Bounds on the spin states of a linear bridge between two e_g³ ions

The cluster has five orbitals and eight electrons, with model parameters in eV:
- ion A: orbitals z² and x²−y² at ε = −8, with z² raised by 1; U = 6, J = 1
- ligand L: orbital z at ε = −3; U = 3
- ion B: orbitals z² and x²−y² at ε = −8, with x²−y² raised by 1; U = 6, J = 1
Each atom has Σ εᵢnᵢ + U Σ nᵢ↑nᵢ↓, plus Kanamori's (U − 5J/2)nᵢnⱼ − 2J Sᵢ·Sⱼ + J(c†ᵢ↑c†ᵢ↓cⱼ↓cⱼ↑ + h.c.) for each pair of its orbitals. The hopping −t Σσ (c†ᵢσ cⱼσ + h.c.) has t = 1 for A(z²)–L(z) and B(z²)–L(z).

E(S) is this finite model's lowest energy with total spin S, measured from −23 eV, the rounded minimum without hopping. Which spin is lowest, and how much of the Hilbert space does a proof need?

Bounds are rounded outwards (lower ones down, upper ones up, after a tiny safety margin that can shift even round values). Unless stated otherwise, differences and percentages come from the printed numbers, and those marked ≤ are rounded up.

Write n(s) for an atom with n electrons and spin s. The atomic multiplets used below are
- A: 3(1/2) at −10; 4(0) at −4
- L: 1(1/2) at −3; 2(0) at −3
- B: 2(1) at −12; 2(0) at −10; 3(1/2) at −10

Sort the states of spin S into classes by the multiplet on each atom. If a state's parts have lengths xₖ, then ⟨H⟩ ≥ Σ fₖxₖ² − 2Σ τₖₗxₖxₗ, where fₖ is class k's atomic energy and τₖₗ, for l < k, is the norm of the hopping between two classes. So this comparison matrix's lowest eigenvalue bounds E(S) from below. H also conserves the parity of the electron count in each of {A(z²), L(z), B(z²)}, A(x²−y²) and B(x²−y²), so each parity sector can have its own matrix, and E(S) is at least the least of their bounds. Numerically a lowest state lies in (odd, even, odd) for S = 0 and 1. There the matrix has three classes for S = 0 and three classes for S = 1.

class | A L B | f | τ to earlier rows, S = 0 | τ to earlier rows, S = 1 | x² at the bound, S = 1 | true weight
1 | 3(1/2) 2(0) 3(1/2) | 0 | – | – | 0.971 | 0.971
2 | 4(0) 2(0) 2(1) | 4 | no such state | – | 0.001 | 0.001
3 | 4(0) 1(1/2) 3(1/2) | 6 | 1.00 to 1 | 1.00 to 1, 1.00 to 2 | 0.028 | 0.028
4 | 4(0) 2(0) 2(0) | 6 | 1.00 to 3 | no such state | – | –

With their entries unrounded, the matrices' lowest eigenvalues are at least −0.16655 and −0.16867. Next, keep all states below a cut in f. Alone they give an upper bound. Keeping their coupling to the rest, whose own block is replaced by floors from its comparison matrix, gives a lower bound. For S = 1 the cuts keep 1, 4, 6 and 10 of 10 states. The last row is a verified diagonalization, and the others took 0.07 s in all.

method | E(0) | E(1)
classes by charge alone | ≥ −0.3479 | ≥ −0.3281
classes by multiplet | ≥ −0.1666 | ≥ −0.1687
classes by multiplet and parity | ≥ −0.1666 | ≥ −0.1687
cut at 1 eV | [−0.167, 0.001] | [−0.169, 0.001]
cut at 3 eV | [−0.167, 0.001] | [−0.169, 0.001]
cut at 6 eV | [−0.167, 0.001] | [−0.169, 0.001]
cut at 10 eV | [−0.1666, −0.1665] | [−0.1687, −0.1686]
all states | [−0.16655, −0.16654] | [−0.16867, −0.16866]

For S = 1 the multiplet bound in the sector shown is tight to 10⁻⁶ eV before rounding. The ground state is a triplet, and the singlet is 2.11 to 2.13 meV higher. Given its upper bound, the rows down to classes by multiplet already exclude the other spin shown.

With every hopping scaled, the bound by multiplet and parity and a numerical eigenvector give these brackets.

factor | E(0) | E(1) | width/|E(1)|
0.25 | [−0.01042, −0.01041] | [−0.01043, −0.01042] | ≤0.10%
0.5 | [−0.04167, −0.04166] | [−0.04181, −0.04180] | ≤0.03%
1.5 | [−0.37372, −0.37371] | [−0.38331, −0.38330] | ≤0.01%
2 | [−0.66012, −0.66011] | [−0.68585, −0.68584] | ≤0.01%